Two-electron density-matrix bounds for carbonyl cyanide (C₃N₂O), (12e, 12o)

The model geometry is planar C2v, with these bond lengths in Å: C1–N1, C3–N2 1.14; C1–C2, C2–C3 1.46; C2–O 1.19. Angles: N1–C1–C2 180°, C2–C3–N2 180°, C3–C2–C1 108°. H is the Coulomb Hamiltonian of 12 electrons in the 12 natural orbitals of a ¹A₁ CASSCF/cc-pVDZ solution, with 14 inner orbitals (8 a₁, 6 b₂) kept full. This finite model is defined by its integrals in double precision, and its lower bounds say nothing about the continuum.

Orbitals (C2v labels; main atomic weights):
1 (a₁): σ(C2–O); O 2p 62%, C2 2p 25%
2 (b₁): π(C–N, C–C, C–O); C1/C3 2p 36%, C2 2p 24%, N 2p 24%
3 (a₁): in-plane π(C–N); C1/C3 2p 51%, N 2p 48%
4 (a₂): π(C–N); N 2p 52%, C1/C3 2p 48%
5 (b₂): in-plane π(C–N); N 2p 56%, C1/C3 2p 43%
6 (b₁): π(C2–O); O 2p 46%, N 2p 24%
7 (b₁): mixed π; N 2p 31%, C2 2p 27%, O 2p 27%
8 (a₁): in-plane π*(C–N); N 2p 51%, C1/C3 2p 46%
9 (a₂): π*(C–N); C1/C3 2p 52%, N 2p 47%
10 (b₂): in-plane π*(C–N); C1/C3 2p 55%, N 2p 43%
11 (b₁): π*(C–N, C–C, C–O); C1/C3 2p 36%, C2 2p 30%, N 2p 20%
12 (a₁): σ*(C2–O); C2 2p 26%, C2 2s 25%, O 2p 22%, non-valence 10%

The determinant Φ with occupations |222222000000⟩ lies at −297.3214 hartree. E is H's lowest singlet eigenvalue, in millihartree (mEh) from there, and −E will be called the correlation energy. How closely does each positivity condition bound E, and what does it forbid?

Energy bounds are rounded outwards (lower ones down, upper ones up). The gaps and percentages that follow come from the printed numbers, and are rounded down where marked ≥.

⟨H⟩ is linear in the one- and two-electron density matrices (the moments), so its minimum under conditions that every state obeys is a lower bound, here certified in interval arithmetic. The minimizing moments are called the optimum. With annihilators a, occupations n = a†a and their total N, ⟨B†B⟩ ≥ 0 for any linear combination B of monomials aa (D), a†a† (Q) or a†a (G). For aaa (T1) or a†aa (T2), the three-electron terms cancel in ⟨B†B + BB†⟩ ≥ 0. The moments are spin-invariant, and obey the sum rules ⟨X(N − 12)⟩ = ⟨XS_z⟩ = 0 for X = 1 or a†a. So the 12 electrons form 21 singlet and 45 triplet pairs, as do the 12 holes. The 1,446 distinct moments fill blocks of these sizes.
operators | A₁ | A₂ | B₁ | B₂
D, Q, spin 0 | 26 | 16 | 20 | 16
D, Q, spin 1 | 14 | 16 | 20 | 16
G, spin 0 | 40 | 32 | 40 | 32
G, spin 1 | 40 | 32 | 40 | 32
T1, spin 1/2 | 148 | 138 | 148 | 138
T1, spin 3/2 | 52 | 58 | 52 | 58
T2, spin 1/2 | 448 | 416 | 448 | 416
T2, spin 3/2 | 200 | 196 | 200 | 196

H couples Φ by V = 160 mEh to a function with occupations |221212010100⟩ that lies Δ = 1489 above it, so those two alone reach about Δ/2 − √(V² + Δ²/4) = −17. Full CI (57,008 ¹A₁ functions) gives a state Ψ with the leading weights |222222000000⟩ 0.841, |221212010100⟩ 0.015, |222220200000⟩ 0.012, |212221100010⟩ 0.0089, |221122011000⟩ 0.0056, |212122101000⟩ 0.0054 and occupations 1.980, 1.947, 1.941, 1.935, 1.934, 1.919, 0.093, 0.068, 0.061, 0.057, 0.045, 0.019. Ψ proves E ≤ −241.953 and is numerically exact, so a lower bound's gap to that is its own slack. Among cheaper upper bounds, CISD (193 functions) gives −213, CISDT (1,523 functions) gives −214 and CISDTQ (7,174 functions) gives −240.01.

In the ladder, Pauli caps each spin orbital at one electron. An eigenvalue is the least value of a condition's mean square over B with coefficients of norm 1, and the last column has those below −10⁻⁵ of the next two conditions, at each optimum.
conditions | E ≥ | gap | gap over −E | seconds | eigenvalues
D | −10187 | 9945.047 | 4110% | 0.8 | Q −5.0, G −30
D+Pauli | −7458 | 7216.047 | 2982% | 0.9 | Q −1.0, G −9.9
DQ | −3645 | 3403.047 | 1406% | 0.8 | G −4.5, T1 −0.50
DG | −261.74 | 19.787 | 8.2% | 1.2 | Q −0.033, T1 −0.032
DQG | −257.62 | 15.667 | 6.5% | 1.3 | T1 −0.011, T2 −0.017
DQG+T1 | −250.13 | 8.177 | 3.4% | 3.9 | T2 −0.0063
DQG+T2 | −243.876 | 1.923 | 0.79% | 40 | –
DQG+T1+T2 | −243.875 | 1.922 | 0.79% | 45 | –

D alone lets orbital 1 [σ(C2–O)] hold 5.83 electrons, and Pauli closes 27% of the D gap.

The D+Pauli optimum violates Q, for example on orbital 1 [σ(C2–O)]. For B = a†₁↑a†₁↓, B†B = (1−n₁↑)(1−n₁↓) = 1 − n₁↑ − n₁↓ + n₁↑n₁↓ has the mean 0.004 in Ψ, but −0.948 in that optimum. In all, Q closes 53% of the D+Pauli gap. Imposing this inequality alone gives E ≥ −7066, or 10% of the gain from Q.

The DQ optimum violates G, for example on orbitals 6 [π(C2–O)] and 10 [in-plane π*(C–N)]. For B = a†₆↑a₁₀↓, B†B = (1−n₆↑)n₁₀↓ = n₁₀↓ − n₆↑n₁₀↓ has the mean 0.003 in Ψ, but −0.611 in that optimum. In all, G closes 99.5% of the DQ gap. Imposing this inequality alone gains next to nothing. All of G on these 2 orbitals gains next to nothing.

The DG optimum violates Q, for example on orbitals 3 [in-plane π(C–N)], 6 [π(C2–O)] and 7 [mixed π]. Take B₁ = a†₇↑a†₇↓, B₂ = a†₆↑a†₆↓ and B₃ = a†₃↑a†₃↓.
rounded mean of | Ψ | DG
B₁†B₁ = (1−n₇↑)(1−n₇↓) = 1 − n₇↑ − n₇↓ + n₇↑n₇↓ | 0.928 | 0.920
B₂†B₂ = (1−n₆↑)(1−n₆↓) = 1 − n₆↑ − n₆↓ + n₆↑n₆↓ | 0.020 | 0.026
B₃†B₃ = (1−n₃↑)(1−n₃↓) = 1 − n₃↑ − n₃↓ + n₃↑n₃↓ | 0.009 | 0.011
B₁†B₂ = a₇↓a₇↑a†₆↑a†₆↓ = a†₆↑a†₆↓a₇↓a₇↑ | −0.114 | −0.156
B₁†B₃ = a₇↓a₇↑a†₃↑a†₃↓ = a†₃↑a†₃↓a₇↓a₇↑ | −0.006 | −0.020
B₂†B₃ = a₆↓a₆↑a†₃↑a†₃↓ = a†₃↑a†₃↓a₆↓a₆↑ | 0.001 | −0.008
For B = B₁ + 4B₂ + 3B₃, the last column gives ⟨B†B⟩ = 0.920 + 16×0.026 + 9×0.011 − 8×0.156 − 6×0.020 − 24×0.008 = −0.125, against 0.405 in Ψ. In all, Q closes 21% of the DG gap. Imposing this 3×3 block alone gains next to nothing. All of Q on these 3 orbitals gains next to nothing.

The DQG optimum violates T1, for example on orbitals 2 [π(C–N, C–C, C–O)], 4 [π(C–N)], 7 [mixed π], 9 [π*(C–N)] and 11 [π*(C–N, C–C, C–O)]. Take B₁ = a₉↑a₇↑a₄↑ and B₂ = a₁₁↑a₇↑a₂↑ (braces are anticommutators).
rounded mean of | Ψ | DQG
{B₁†, B₁} = n₄↑n₇↑n₉↑ + (1−n₄↑)(1−n₇↑)(1−n₉↑) = 1 − n₄↑ − n₇↑ − n₉↑ + n₄↑n₇↑ + n₄↑n₉↑ + n₇↑n₉↑ | 0.0069 | 0.0051
{B₂†, B₂} = n₂↑n₇↑n₁₁↑ + (1−n₂↑)(1−n₇↑)(1−n₁₁↑) | 0.0083 | 0.0004
{B₁†, B₂} = [n₇↑ + (1−n₇↑)]a†₄↑a†₉↑a₁₁↑a₂↑ = a†₄↑a†₉↑a₁₁↑a₂↑ | −0.0065 | −0.0068
In the last column the cross term's size exceeds the Cauchy–Schwarz limit √(0.0051×0.0004) = 0.0014. For B = B₁ + B₂, ⟨B†B + BB†⟩ = 0.0051 + 0.0004 − 2×0.0068 = −0.0081, against 0.0022 in Ψ. In all, T1 closes 48% of the DQG gap. Imposing this 2×2 block alone gives E ≥ −257.55, or 0.9% of the gain from T1. All of T1 on these 5 orbitals gives E ≥ −257.44, or 2.4% of that gain.

The DQG optimum violates T2, for example on orbitals 3, 5 [in-plane π(C–N)], 7 [mixed π] and 8, 10 [in-plane π*(C–N)]. Take B₁ = a†₇↑a₈↑a₅↑ and B₂ = a†₇↑a₁₀↑a₃↑.
rounded mean of | Ψ | DQG
{B₁†, B₁} = n₅↑(1−n₇↑)n₈↑ + (1−n₅↑)n₇↑(1−n₈↑) = n₇↑ − n₅↑n₇↑ + n₅↑n₈↑ − n₇↑n₈↑ | 0.0175 | 0.0102
{B₂†, B₂} = n₃↑(1−n₇↑)n₁₀↑ + (1−n₃↑)n₇↑(1−n₁₀↑) | 0.0162 | 0.0098
{B₁†, B₂} = [(1−n₇↑) + n₇↑]a†₅↑a†₈↑a₁₀↑a₃↑ = a†₅↑a†₈↑a₁₀↑a₃↑ | 0.0151 | 0.0122
In the last column the cross term's size exceeds the Cauchy–Schwarz limit √(0.0102×0.0098) = 0.0100. For B = B₁ − B₂, ⟨B†B + BB†⟩ = 0.0102 + 0.0098 − 2×0.0122 = −0.0044, against 0.0035 in Ψ. In all, T2 closes 88% of the DQG gap. Imposing this 2×2 block alone gives E ≥ −257.59, or 0.2% of the gain from T2. All of T2 on these 5 orbitals gives E ≥ −257.51, or 0.8% of that gain.

The DQG+T1 optimum violates T2, for example on orbitals 1 [σ(C2–O)], 6 [π(C2–O)], 7 [mixed π], 8 [in-plane π*(C–N)], 11 [π*(C–N, C–C, C–O)] and 12 [σ*(C2–O)]. Take B₁ = a†₆↓a₁₂↑a₈↑, B₂ = a†₁₂↓a₁₂↑a₆↑, B₃ = a†₁₁↓a₁₂↑a₁↑ and B₄ = a†₇↓a₁₂↑a₁↑.
rounded mean of | Ψ | DQG+T1
{B₁†, B₁} = (1−n₆↓)n₈↑n₁₂↑ + n₆↓(1−n₈↑)(1−n₁₂↑) = n₆↓ − n₆↓n₈↑ − n₆↓n₁₂↑ + n₈↑n₁₂↑ | 0.922693 | 0.922024
{B₂†, B₂} = n₆↑n₁₂↑(1−n₁₂↓) + (1−n₆↑)(1−n₁₂↑)n₁₂↓ | 0.006519 | 0.006716
{B₃†, B₃} = n₁↑(1−n₁₁↓)n₁₂↑ + (1−n₁↑)n₁₁↓(1−n₁₂↑) | 0.000870 | 0.000901
{B₄†, B₄} = n₁↑(1−n₇↓)n₁₂↑ + (1−n₁↑)n₇↓(1−n₁₂↑) | 0.000860 | 0.000749
{B₁†, B₂} = −[n₁₂↑ + (1−n₁₂↑)]a†₈↑a†₁₂↓a₆↓a₆↑ = −a†₈↑a†₁₂↓a₆↓a₆↑ | 0.001939 | −0.000529
{B₁†, B₃} = −[n₁₂↑ + (1−n₁₂↑)]a†₈↑a†₁₁↓a₆↓a₁↑ = −a†₈↑a†₁₁↓a₆↓a₁↑ | −0.008135 | −0.011562
{B₁†, B₄} = [n₁₂↑ + (1−n₁₂↑)]a†₇↓a†₈↑a₆↓a₁↑ = a†₇↓a†₈↑a₆↓a₁↑ | −0.010943 | −0.019258
{B₂†, B₃} = −[n₁₂↑ + (1−n₁₂↑)]a†₆↑a†₁₁↓a₁₂↓a₁↑ = −a†₆↑a†₁₁↓a₁₂↓a₁↑ | −0.000824 | −0.000761
{B₂†, B₄} = −[n₁₂↑ + (1−n₁₂↑)]a†₆↑a†₇↓a₁₂↓a₁↑ = −a†₆↑a†₇↓a₁₂↓a₁↑ | −0.000941 | −0.000821
{B₃†, B₄} = −[n₁↑n₁₂↑ − (1−n₁↑)(1−n₁₂↑)]a†₇↓a₁₁↓ = (1 − n₁↑ − n₁₂↑)a†₇↓a₁₁↓ | −0.000031 | −0.000120
For B = B₁ + 6B₂ + 19B₃ + 30B₄, the last column gives ⟨B†B + BB†⟩ = 0.922024 + 36×0.006716 + 361×0.000901 + 900×0.000749 − 12×0.000529 − 38×0.011562 − 60×0.019258 − 228×0.000761 − 360×0.000821 − 1140×0.000120 = −0.043891, against 0.741033 in Ψ. In all, T2 closes 76% of the DQG+T1 gap. Imposing this 4×4 block alone gains next to nothing. All of T2 on these 6 orbitals gives E ≥ −250.07, or 1.0% of the gain from T2.

The optima's moments, here and above, are uncertified. In this selection, n with no arrow counts both spins, and S is an orbital's spin.
rounded mean of | Ψ | DQG+T1+T2 | DQG+T1 | DQG | DQ
n₁ | 1.980 | 1.980 | 1.979 | 1.978 | 1.000
n₂ | 1.947 | 1.946 | 1.944 | 1.942 | 1.000
n₃ | 1.941 | 1.939 | 1.937 | 1.935 | 1.000
n₄ | 1.935 | 1.933 | 1.929 | 1.925 | 1.000
n₅ | 1.934 | 1.932 | 1.928 | 1.925 | 1.000
n₆ | 1.919 | 1.918 | 1.913 | 1.904 | 1.000
n₇ | 0.093 | 0.095 | 0.104 | 0.117 | 1.000
n₈ | 0.068 | 0.071 | 0.077 | 0.077 | 1.000
n₉ | 0.061 | 0.063 | 0.065 | 0.067 | 1.000
n₁₀ | 0.057 | 0.059 | 0.059 | 0.061 | 1.000
n₁₁ | 0.045 | 0.045 | 0.046 | 0.048 | 1.000
n₁₂ | 0.019 | 0.019 | 0.020 | 0.021 | 1.000
a†₇↑a†₇↓a₆↓a₆↑ | −0.114 | −0.115 | −0.125 | −0.152 | 0.010
a†₈↑a†₈↓a₅↓a₅↑ | −0.075 | −0.076 | −0.081 | −0.089 | 0.001
a†₈↑a†₈↓a₃↓a₃↑ | −0.069 | −0.070 | −0.071 | −0.066 | −0.012
S₃·S₅ | −0.014 | −0.014 | −0.011 | −0.009 | 0.004
S₈·S₁₀ | −0.014 | −0.014 | −0.011 | −0.008 | 0.010

So −243.875 ≤ E ≤ −241.953. CISD provably holds at least 213/257.62 ≥ 82.6% of the correlation energy by DQG, and 213/243.875 ≥ 87.3% by DQG+T1+T2.